The dipole moment μ_y of 2-cyanofuran from energy bounds alone

2-Cyanofuran, C₅H₃NO, is the planar ring O–C(CN)–CH–CH–CH, numbered 1 to 5 in that order, with C6–N7 on C2. The ring atoms lie on a circle in the yz plane, with z pointing from its centre to O1 and numbers increasing from +z towards +y, and outside bonds are radial. It has O1–C2 = 1.35, C2–C3 = 1.39, C3–C4 = 1.42, C4–C5 = 1.38, C5–O1 = 1.34, C2–C6 = 1.42, C6–N7 = 1.16 and C–H = 1.09 Å. Ĥ is the Coulomb Hamiltonian of 8 π electrons (40 more are frozen) in 7 orbitals: π₁² π₂² π₃² π₄² of Hartree–Fock (RHF) in cc-pVDZ, and the 3 virtual π combinations closest to the STO-3G space. Its rounded integrals define a finite-basis problem, not the continuum one. Energies are in mEh, with totals counted from E(RHF) = −320.372 Eh. The Fock levels are π₁ −678 (59% on O1), π₂ −506 (43% on C6), π₃ −421 (38% on C4), π₄ −340 (32% on C2), π₅ 165 (22% each on C3 and C5), π₆ 298 (41% on C4) and π₇ 405 (37% on C6). Percentages are uncertified weights of orbitals on atoms and, below, of vectors in excitations i → a of the RHF determinant (only the largest are listed).

ψ is the lowest of 490 ¹A′ states (in Cs), and A is the dipole moment μ_y, Σqy over all charges q, about the centre of nuclear charge (in D). Operators are projected on these states. Enclose ⟨A⟩ in ψ from the concavity of the lowest energy of Ĥ + λA, using a sharp floor under the second level and these trial states, found anew at each λ in fixed orbitals: configuration interaction truncated by excitation rank. Bounds are rounded outwards. Widths are taken from the printed bounds; other table entries, intermediate steps and diagnostics use unrounded values.

As exceptions, the worked example's bounds on ⟨A⟩, its δ, each λ* and ratios quoted in the text come from the printed numbers. The Ritz bound U is rounded up, and Temple's L down.

Shell by shell, RHF gives −3.620 (frozen electrons) + 2×3.233 (π₁) − 2×8.518 (π₂) + 2×3.597 (π₃) + 2×1.307 (π₄) ≈ −4.38. A's spectrum lies between A₋ = −48.7 and A₊ = 37. With ψ as a trial state, the lowest ¹A′ level of Ĥ + λ(A + 4.4) obeys E₀(λ) ≤ E₀(0) + λ(⟨A⟩ + 4.4). So ⟨A⟩ is enclosed by a Ritz bound U ≥ E₀(0) and Temple's L = E − σ²/(β − E) ≤ E₀(±λ), where E and σ are a trial state's mean energy and spread. β is the second level (at λ = 0, 36% π₃ → π₅) rounded down, and is proved by an untimed Cholesky factorization after lifting the lowest state. λ is in mEh per D.

CISDT (255 functions) has U = −71.5. At λ = 10, L = −77.14 − 71.523²/(180 + 77.14) ≈ −97.1, so ⟨A⟩ ≥ −4.4 + (−97.1 + 71.5)/10 ≈ −7.0. At λ = −20, L = −114.10 − 70.659²/(132 + 114.10) ≈ −134.4, so ⟨A⟩ ≤ −4.4 + (−71.5 + 134.4)/20 ≈ −1.2.
λ | E | σ | β | L | ⟨A⟩
−100 | −1796.4 | 125 | −1594 | −1874.1 | ≤ 13.7
−50 | −422.6 | 46.5 | −289 | −438.8 | ≤ 3.0
−20 | −114.1 | 70.7 | 132 | −134.4 | ≤ −1.2
−10 | −84.1 | 77.1 | 200 | −105.1 | ≤ −1.0
−5 | −75.8 | 78.0 | 214 | −96.8 | ≤ 0.7
0 | −71.6 | 77.4 | 216 | −92.5 | –
2 | −71.1 | 76.8 | 213 | −91.9 | ≥ −14.6
5 | −71.8 | 75.3 | 204 | −92.4 | ≥ −8.6
10 | −77.1 | 71.5 | 180 | −97.1 | ≥ −7.0
20 | −107.8 | 58.9 | 105 | −124.1 | ≥ −7.1
50 | −464.8 | 56.5 | −256 | −480.1 | ≥ −12.6

Summed over excited states, the uncertified curvature −E₀″(0) is χ = 2×4.20²/345 (76% π₄ → π₅) + 2×1.71²/472 (17% π₃ → π₆) + 2×1.75²/485 (22% π₃ → π₆) + 2×1.98²/549 (36% π₄ → π₇) + … ≈ 0.171. If the uncertainty δ = U − L(0) = 21.0 and χ stayed constant, ±λ would give a width of 2δ/λ + χλ, which is least, 5.4, at λ* = √(42.0/0.171) ≈ 16. Of the actual 5.8, rounding aside, about 46% comes from curvature, 45% from the errors of L and the rest from the error of U.

For each trial space, trying round λ in a range set by λ*, the excitation gap and A's spread, and with the width in units of 0.419, the distance from RHF's −4.383 to the uncertified true −3.964:
trial | dimension | ms each | δ | λ* | best λ tried | lower | upper | width
RHF | 1 | <0.1 | 300 | 59 | 10, −20 | −43 | 28 | 170
CISD | 91 | 1 | 23 | 16 | ±10 | −7.6 | −0.4 | 17
CISDT | 255 | 4 | 21 | 16 | 10, −20 | −7.0 | −1.2 | 14
CISDTQ | 420 | 13 | 0.52 | 2.5 | ±2 | −4.40 | −3.53 | 2.1
CISDTQ5 | 480 | 17 | 0.40 | 2.2 | ±2 | −4.34 | −3.59 | 1.8

From CISDT to CISDTQ5, δ shrinks 52-fold and the width 7.7-fold. The RHF value, −4.383, is first excluded by CISDTQ5, and that proves that correlation in this space raises ⟨A⟩ by 0.04 to 0.80 D. ⟨A⟩ is negative, as CISD is the first to prove. Of the uncertified shift, 0.419, changes of occupation (chiefly π₂ −0.049, π₃ −0.047, π₄ −0.081, π₅ +0.090 and π₆ +0.055) supply 0.036. The other 0.383 is off-diagonal, A_pq times the density matrix, with its largest term from π₄–π₅ (2×4.07×0.0363 ≈ 0.30).